A sum of squares for an Anderson impurity model on an open chain of six sites

The operator cᵢσ removes an electron of spin σ, with nᵢσ = c†ᵢσcᵢσ and nᵢ = nᵢ↑ + nᵢ↓. Summing over both spins, over all sites and over the bonds 1–2, 2–3, 3–4, 4–5, 5–6, H = −Σ t(c†ᵢσcⱼσ + h.c.) + Σ U nᵢ↑nᵢ↓ + Σ ε nᵢ. There are N particles. Enclose the lowest eigenvalue E₀ for
  (a) t = 1; U = 2 on site 2 and 0 elsewhere; ε = −1 on site 2 and 0 elsewhere; N = 6
  (b) t = 1; U = 4 on site 2 and 0 elsewhere; ε = −3 on site 2 and 0 elsewhere; N = 6

Bounds are rounded outwards (lower ones down, upper ones up). Percentages come from the rounded numbers as printed.

(a) The aim is to write the energy as a constant plus squares A†A, whose means cannot be negative. H is unchanged by complex conjugation and ↑ ↔ ↓. Average the ground state over the group that these generate, and write ≃ between operators that then have equal means. Then H ≃ −2n₂↑ − 4c†₁↑c₂↑ − 4c†₂↑c₃↑ − 4c†₃↑c₄↑ − 4c†₄↑c₅↑ − 4c†₅↑c₆↑ + 2n₂↑n₂↓. Take
  A₁ = 2c₃↑ − 3c₄↑ + 2c₅↑
    A₁†A₁ = 4n₃↑ + 9n₄↑ + 4n₅↑ − (6c†₃↑c₄↑ − 4c†₃↑c₅↑ + 6c†₄↑c₅↑ + h.c.) ≃ 4n₃↑ + 9n₄↑ + 4n₅↑ − 12c†₃↑c₄↑ + 8c†₃↑c₅↑ − 12c†₄↑c₅↑
  A₂ = 5c₁↑ − 8c₂↑ + 5c₃↑
    A₂†A₂ = 25n₁↑ + 64n₂↑ + 25n₃↑ − (40c†₁↑c₂↑ − 25c†₁↑c₃↑ + 40c†₂↑c₃↑ + h.c.) ≃ 25n₁↑ + 64n₂↑ + 25n₃↑ − 80c†₁↑c₂↑ + 50c†₁↑c₃↑ − 80c†₂↑c₃↑
  A₃ = 2c†₃↑ + 3c†₄↑ + 2c†₅↑
    A₃†A₃ = 17 − 4n₃↑ − 9n₄↑ − 4n₅↑ − (6c†₃↑c₄↑ + 4c†₃↑c₅↑ + 6c†₄↑c₅↑ + h.c.) ≃ 17 − 4n₃↑ − 9n₄↑ − 4n₅↑ − 12c†₃↑c₄↑ − 8c†₃↑c₅↑ − 12c†₄↑c₅↑
  A₄ = 2c†₁↑ + 4c†₂↑ + 2c†₃↑ − n₂↓c†₂↑
    A₄†A₄ = 24 − 4n₁↑ − 16n₂↑ − 7n₂↓ − 4n₃↑ + 7n₂↑n₂↓ − (8c†₁↑c₂↑ + 4c†₁↑c₃↑ + 8c†₂↑c₃↑ − 2n₂↓c†₁↑c₂↑ − 2n₂↓c†₂↑c₃↑ + h.c.) ≃ 24 − 4n₁↑ − 23n₂↑ − 4n₃↑ − 16c†₁↑c₂↑ − 8c†₁↑c₃↑ − 16c†₂↑c₃↑ + 7n₂↑n₂↓ + 4n₂↑c†₁↓c₂↓ + 4n₂↑c†₂↓c₃↓
  A₅ = c†₂↑c₁↑ + c†₂↑c₃↑ − 4n₂↑n₂↓
    A₅†A₅ = n₁↑ + n₃↑ − n₁↑n₂↑ + 16n₂↑n₂↓ − n₂↑n₃↑ + (c†₁↑c₃↑ − n₂↑c†₁↑c₃↑ − 4n₂↓c†₁↑c₂↑ − 4n₂↓c†₂↑c₃↑ + h.c.) ≃ n₁↑ + n₃↑ + 2c†₁↑c₃↑ − n₁↑n₂↑ + 16n₂↑n₂↓ − n₂↑n₃↑ − 2n₂↑c†₁↑c₃↑ − 8n₂↑c†₁↓c₂↓ − 8n₂↑c†₂↓c₃↓
Let W = 8A₁†A₁ + A₂†A₂ + 8A₃†A₃ + 7A₄†A₄ + 3A₅†A₅, and compare it with the energy term by term:
operator | coefficient in W | in 48H
c†₁↑c₂↑ | −80 + 7·(−16) = −192 | −192
c†₂↑c₃↑ | −80 + 7·(−16) = −192 | −192
c†₃↑c₄↑ | 8·(−12) + 8·(−12) = −192 | −192
c†₄↑c₅↑ | 8·(−12) + 8·(−12) = −192 | −192
c†₅↑c₆↑ | 0 | −192
n₂↑n₂↓ | 7·7 + 3·16 = 97 | 96
n₂↑ | 64 + 7·(−23) = −97 | −96
n₃↑ | 8·4 + 25 + 8·(−4) + 7·(−4) + 3 = 0 | 0
c†₃↑c₅↑ | 8·8 + 8·(−8) = 0 | 0
n₄↑ | 8·9 + 8·(−9) = 0 | 0
n₅↑ | 8·4 + 8·(−4) = 0 | 0
n₁↑ | 25 + 7·(−4) + 3 = 0 | 0
c†₁↑c₃↑ | 50 + 7·(−8) + 3·2 = 0 | 0
n₂↑c†₁↓c₂↓ | 7·4 + 3·(−8) = 4 | 0
n₂↑c†₂↓c₃↓ | 7·4 + 3·(−8) = 4 | 0
n₁↑n₂↑ | 3·(−1) = −3 | 0
n₂↑c†₁↑c₃↑ | 3·(−2) = −6 | 0
n₂↑n₃↑ | 3·(−1) = −3 | 0
1 | 8·17 + 7·24 = 304 | 0
So 48H ≃ W − 304 + n₂↑ − 192c†₅↑c₆↑ + 3n₁↑n₂↑ − n₂↑n₂↓ + 3n₂↑n₃↑ + 6n₂↑c†₁↑c₃↑ − 4n₂↑c†₁↓c₂↓ − 4n₂↑c†₂↓c₃↓. As ⟨W⟩ ≥ 0 and products of n's have means in [0, 1] and the other terms in [−½, ½], E₀ ≥ (−304 − 96 − 1 − 3 − 2 − 2)/48 = −17/2 = −8.5.

For an upper bound, fill the orthogonal orbitals (0, 0, 0, 1, 2, 2), (−1, 0, 2, 2, 0, −1) and (2, 2, 1, 0, 0, 0) with both spins. Then γᵢⱼ = ⟨c†ᵢcⱼ⟩ for one spin is the sum of vᵢvⱼ/|v|² over the orbitals v, so γ₁₁ = γ₆₆ = 49/90, γ₂₂ = γ₅₅ = γ₁₂ = γ₅₆ = 4/9, γ₃₃ = γ₄₄ = 23/45, γ₂₃ = γ₄₅ = 2/9, γ₃₄ = 2/5. By Wick's theorem, ⟨nᵢnⱼ⟩ = γᵢᵢγⱼⱼ − γᵢⱼ², without the last term for opposite spins, so ⟨n₂↑n₂↓⟩ = 16/81. This gives −8·(4/9) − 8·(2/9) − 4·(2/5) = −104/15 from the hopping, 2·(16/81) = 32/81 from the interaction and −2·(4/9) = −8/9 from the site terms. So ⟨H⟩ = −3008/405 ≤ −7.4271.

Hence −8.5 ≤ E₀ ≤ −7.4271, a gap of 15% of the energy that the trial state gains by hopping (6.933). Numerically (uncertified) E₀ ≈ −7.5349, so the lower bound has 90% of the slack.

(b) Average as before. Then H ≃ −6n₂↑ − 4c†₁↑c₂↑ − 4c†₂↑c₃↑ − 4c†₃↑c₄↑ − 4c†₄↑c₅↑ − 4c†₅↑c₆↑ + 4n₂↑n₂↓. Take
  A₁ = 6c₁↑ − 3c₂↑ + 4c₃↑ − 2c₅↑ − 6n₂↓c₂↑
    A₁†A₁ = 36n₁↑ + 9n₂↑ + 16n₃↑ + 4n₅↑ + 72n₂↑n₂↓ − (18c†₁↑c₂↑ − 24c†₁↑c₃↑ + 12c†₁↑c₅↑ + 12c†₂↑c₃↑ − 6c†₂↑c₅↑ + 8c†₃↑c₅↑ + 36n₂↓c†₁↑c₂↑ + 24n₂↓c†₂↑c₃↑ − 12n₂↓c†₂↑c₅↑ + h.c.) ≃ 36n₁↑ + 9n₂↑ + 16n₃↑ + 4n₅↑ − 36c†₁↑c₂↑ + 48c†₁↑c₃↑ − 24c†₁↑c₅↑ − 24c†₂↑c₃↑ + 12c†₂↑c₅↑ − 16c†₃↑c₅↑ + 72n₂↑n₂↓ − 72n₂↑c†₁↓c₂↓ − 48n₂↑c†₂↓c₃↓ + 24n₂↑c†₂↓c₅↓
  A₂ = c₂↑ − 2c₃↑ + 3c₄↑ − 2c₅↑
    A₂†A₂ = n₂↑ + 4n₃↑ + 9n₄↑ + 4n₅↑ − (2c†₂↑c₃↑ − 3c†₂↑c₄↑ + 2c†₂↑c₅↑ + 6c†₃↑c₄↑ − 4c†₃↑c₅↑ + 6c†₄↑c₅↑ + h.c.) ≃ n₂↑ + 4n₃↑ + 9n₄↑ + 4n₅↑ − 4c†₂↑c₃↑ + 6c†₂↑c₄↑ − 4c†₂↑c₅↑ − 12c†₃↑c₄↑ + 8c†₃↑c₅↑ − 12c†₄↑c₅↑
  A₃ = c†₂↑ + 2c†₃↑ + 3c†₄↑ + 2c†₅↑
    A₃†A₃ = 18 − n₂↑ − 4n₃↑ − 9n₄↑ − 4n₅↑ − (2c†₂↑c₃↑ + 3c†₂↑c₄↑ + 2c†₂↑c₅↑ + 6c†₃↑c₄↑ + 4c†₃↑c₅↑ + 6c†₄↑c₅↑ + h.c.) ≃ 18 − n₂↑ − 4n₃↑ − 9n₄↑ − 4n₅↑ − 4c†₂↑c₃↑ − 6c†₂↑c₄↑ − 4c†₂↑c₅↑ − 12c†₃↑c₄↑ − 8c†₃↑c₅↑ − 12c†₄↑c₅↑
  A₄ = 6c†₁↑ + 13c†₂↑ + 4c†₃↑ − 2c†₅↑ − 6n₂↓c†₂↑
    A₄†A₄ = 225 − 36n₁↑ − 169n₂↑ − 120n₂↓ − 16n₃↑ − 4n₅↑ + 120n₂↑n₂↓ − (78c†₁↑c₂↑ + 24c†₁↑c₃↑ − 12c†₁↑c₅↑ + 52c†₂↑c₃↑ − 26c†₂↑c₅↑ − 8c†₃↑c₅↑ − 36n₂↓c†₁↑c₂↑ − 24n₂↓c†₂↑c₃↑ + 12n₂↓c†₂↑c₅↑ + h.c.) ≃ 225 − 36n₁↑ − 289n₂↑ − 16n₃↑ − 4n₅↑ − 156c†₁↑c₂↑ − 48c†₁↑c₃↑ + 24c†₁↑c₅↑ − 104c†₂↑c₃↑ + 52c†₂↑c₅↑ + 16c†₃↑c₅↑ + 120n₂↑n₂↓ + 72n₂↑c†₁↓c₂↓ + 48n₂↑c†₂↓c₃↓ − 24n₂↑c†₂↓c₅↓
Let W = A₁†A₁ + 8A₂†A₂ + 8A₃†A₃ + A₄†A₄:
operator | in W | in 48H
c†₁↑c₂↑ | −36 − 156 = −192 | −192
c†₂↑c₃↑ | −24 + 8·(−4) + 8·(−4) − 104 = −192 | −192
c†₃↑c₄↑ | 8·(−12) + 8·(−12) = −192 | −192
c†₄↑c₅↑ | 8·(−12) + 8·(−12) = −192 | −192
c†₅↑c₆↑ | 0 | −192
n₂↑n₂↓ | 72 + 120 = 192 | 192
n₂↑ | 9 + 8 + 8·(−1) − 289 = −280 | −288
n₁↑ | 36 − 36 = 0 | 0
c†₁↑c₃↑ | 48 − 48 = 0 | 0
c†₁↑c₅↑ | −24 + 24 = 0 | 0
n₂↑c†₁↓c₂↓ | −72 + 72 = 0 | 0
c†₂↑c₅↑ | 12 + 8·(−4) + 8·(−4) + 52 = 0 | 0
n₃↑ | 16 + 8·4 + 8·(−4) − 16 = 0 | 0
c†₃↑c₅↑ | −16 + 8·8 + 8·(−8) + 16 = 0 | 0
n₂↑c†₂↓c₃↓ | −48 + 48 = 0 | 0
n₅↑ | 4 + 8·4 + 8·(−4) − 4 = 0 | 0
n₂↑c†₂↓c₅↓ | 24 − 24 = 0 | 0
c†₂↑c₄↑ | 8·6 + 8·(−6) = 0 | 0
n₄↑ | 8·9 + 8·(−9) = 0 | 0
1 | 8·18 + 225 = 369 | 0
So 48H ≃ W − 369 − 8n₂↑ − 192c†₅↑c₆↑. Thus E₀ ≥ (−369 − 8 − 96)/48 = −473/48 ≥ −9.8542.

For an upper bound, take the product (unnormalized; a ket lists its sites' occupations 0, ↑, ↓ or 2, and its own creation operators stand in the order of those sites, ↑ before ↓):
  |20⟩ + 2|↑↓⟩ − 2|↓↑⟩ + 2|02⟩ on sites 1 and 2, with ⟨c†₁↑c₂↑⟩ = ⟨c†₁↓c₂↓⟩ = 6/13, ⟨n₂↑n₂↓⟩ = 4/13, ⟨n₂↑⟩ = ⟨n₂↓⟩ = 8/13
  |20⟩ + |↑↓⟩ − |↓↑⟩ + |02⟩ on sites 3 and 4, with ⟨c†₃↑c₄↑⟩ = ⟨c†₃↓c₄↓⟩ = 1/2
  |20⟩ + |↑↓⟩ − |↓↑⟩ + |02⟩ on sites 5 and 6, with ⟨c†₅↑c₆↑⟩ = ⟨c†₅↓c₆↓⟩ = 1/2
The blocks are created one after another. Between two of them, hopping has mean 0, and densities are independent. This gives −4·(6/13) − 8·(1/2) = −76/13 from the hopping, 4·(4/13) = 16/13 from the interaction and −6·(8/13) = −48/13 from the site terms. So ⟨H⟩ = −108/13 ≤ −8.3076.

Hence −9.8542 ≤ E₀ ≤ −8.3076, a gap of 26% of the energy that the trial state gains by hopping (5.846). Numerically E₀ ≈ −9.2577, so the upper bound has 61% of the slack.